A contact force in a linear-plus-quartic potential

(a) A particle on the line has H = −d²/dx² − δ(x) + V with V = 2x⁴ + |x| (ħ²/2m = 1). Enclose its lowest energy E₀.
(b) As in (a), with V = 4x⁴ + |x|.

Bounds are rounded outwards (lower ones down, upper ones up). Gaps and percentages come from the rounded numbers as printed.

(a) The ground state is even, so work on x > 0. The energy is ∫(ψ′² + Vψ²) − (1/2)ψ(0)². Completing the square with any W gives ∫((ψ′ + Wψ)² + Uψ²), with U = V + W′ − W², plus a boundary term. The boundary term is (W(0) − 1/2)ψ(0)², so W(0) = 1/2 gives E₀ ≥ inf U.

For W = 1/2, U = 2x⁴ + x − 1/4, and
  U + 1/4 = 2x⁴ + x ≥ 0
so E₀ ≥ −1/4 = −0.25.

With W = 1/2 + ax, inf U is largest near a = 1.00. For W = 1/2 + x, U = 2x⁴ + x + 1 − (x² + x + 1/4), and
  U − 5/8 = 2x⁴ − x² + 1/8 = 2(x² − 1/4)² ≥ 0
so E₀ ≥ 5/8 = 0.625.

With W = 1/2 + ax + bx², inf U is largest near a = 1.02 and b = 0.425. For W = 1/2 + 51x/50 + 21x²/50, U = 2x⁴ + x + 21x/25 + 51/50 − (441x⁴/2500 + 1071x³/1250 + 3651x²/2500 + 51x/50 + 1/4), and
  U − 77/100 = x(x − 2/3)²(4559x/2500 + 161399/480000) + (198147/160000)x(x − 1702/2313)² ≥ 0
so E₀ ≥ 77/100 = 0.77.

Upper bound. In this form of the energy a trial state needs no condition at 0. Take ψ = (1 + 5x/2)φ with φ = e^(−5x/2), so that ψ′/φ = −25x/4. Averaging over the normalized φ², ⟨xⁿ⁺¹⟩/⟨xⁿ⟩ = (n + 1)/5, so ⟨x⟩ = 1/5, ⟨x²⟩ = 2/25, ⟨x³⟩ = 6/125, ⟨x⁴⟩ = 24/625, ⟨x⁵⟩ = 24/625 and ⟨x⁶⟩ = 144/3125. Then
  norm = ⟨25x²/4 + 5x + 1⟩ = 1/2 + 1 + 1 = 5/2
  kinetic = ⟨625x²/16⟩ = 25/8
  potential = ⟨25x⁶/2 + 10x⁵ + 2x⁴ + 25x³/4 + 5x² + x⟩ = 72/125 + 48/125 + 48/625 + 3/10 + 2/5 + 1/5 = 2421/1250
Also ψ(0)²/∫φ² = 5, so E₀ ≤ (25/8 + 2421/1250 − 5/2)/(5/2) = 12809/12500 < 1.025.

So 0.770 ≤ E₀ ≤ 1.025, a gap of 22% of the height above the sum of min V and the bare contact level (1.14). Numerically (uncertified) E₀ ≈ 0.8856. On the same scale the lower bounds −0.250, 0.625 and 0.770 miss it by 100%, 23% and 10%, and the upper by 12%.

(b) The boundary term is (W(0) − 1/2)ψ(0)², so W(0) = 1/2 gives E₀ ≥ inf U.

For W = 1/2, U = 4x⁴ + x − 1/4, and
  U + 1/4 = 4x⁴ + x ≥ 0
so E₀ ≥ −1/4 = −0.25.

With W = 1/2 + ax, inf U is largest near a = 1.23. For W = 1/2 + x, U = 4x⁴ + x + 1 − (x² + x + 1/4), and
  U − 11/16 = 4x⁴ − x² + 1/16 = 4(x² − 1/8)² ≥ 0
so E₀ ≥ 11/16 > 0.687.

With W = 1/2 + ax + bx², inf U is largest near a = 1.22 and b = 0.689. For W = 1/2 + 6x/5 + 4x²/5, U = 4x⁴ + x + 8x/5 + 6/5 − (16x⁴/25 + 48x³/25 + 56x²/25 + 6x/5 + 1/4), and
  U − 19/20 = 84x⁴/25 − 48x³/25 − 56x²/25 + 7x/5 = (84/25)x²(x − 2/3)² + (64/25)x(x − 35/48)² + 7x/180 ≥ 0
so E₀ ≥ 19/20 = 0.95.

Upper bound. Take ψ = (1 + 3x)φ with φ = e^(−3x), so that ψ′/φ = −9x. Averaging over the normalized φ², ⟨xⁿ⁺¹⟩/⟨xⁿ⟩ = (n + 1)/6, so ⟨x⟩ = 1/6, ⟨x²⟩ = 1/18, ⟨x³⟩ = 1/36, ⟨x⁴⟩ = 1/54, ⟨x⁵⟩ = 5/324 and ⟨x⁶⟩ = 5/324. Then
  norm = ⟨9x² + 6x + 1⟩ = 1/2 + 1 + 1 = 5/2
  kinetic = ⟨81x²⟩ = 9/2
  potential = ⟨36x⁶ + 24x⁵ + 4x⁴ + 9x³ + 6x² + x⟩ = 5/9 + 10/27 + 2/27 + 1/4 + 1/3 + 1/6 = 7/4
Also ψ(0)²/∫φ² = 6, so E₀ ≤ (9/2 + 7/4 − 3)/(5/2) = 13/10 = 1.3.

Take ψ = (1 + 10x/3 + 8x²)φ with φ = e^(−4x), so that ψ′/φ = −32x² + 8x/3 − 2/3. Averaging over the normalized φ², ⟨xⁿ⁺¹⟩/⟨xⁿ⟩ = (n + 1)/8, so ⟨x⟩ = 1/8, ⟨x²⟩ = 1/32, ⟨x³⟩ = 3/256, ⟨x⁴⟩ = 3/512, ⟨x⁵⟩ = 15/4096, ⟨x⁶⟩ = 45/16384, ⟨x⁷⟩ = 315/131072 and ⟨x⁸⟩ = 315/131072. Then
  norm = ⟨64x⁴ + 160x³/3 + 244x²/9 + 20x/3 + 1⟩ = 3/8 + 5/8 + 61/72 + 5/6 + 1 = 265/72
  kinetic = ⟨1024x⁴ − 512x³/3 + 448x²/9 − 32x/9 + 4/9⟩ = 6 − 2 + 14/9 − 4/9 + 4/9 = 50/9
  potential = ⟨256x⁸ + 640x⁷/3 + 976x⁶/9 + 272x⁵/3 + 172x⁴/3 + 244x³/9 + 20x²/3 + x⟩ = 315/512 + 525/1024 + 305/1024 + 85/256 + 43/128 + 61/192 + 5/24 + 1/8 = 527/192
Also ψ(0)²/∫φ² = 8, so E₀ ≤ (50/9 + 527/192 − 4)/(265/72) = 2477/2120 < 1.169.

So 0.950 ≤ E₀ ≤ 1.169, a gap of 16% of the height above the sum of min V and the bare contact level (1.36). Numerically (uncertified) E₀ ≈ 1.1147. On the same scale the lower bounds −0.250, 0.687 and 0.950 miss it by 100%, 31% and 12%, and the upper bounds 1.300 and 1.169 by 14% and 4.0%.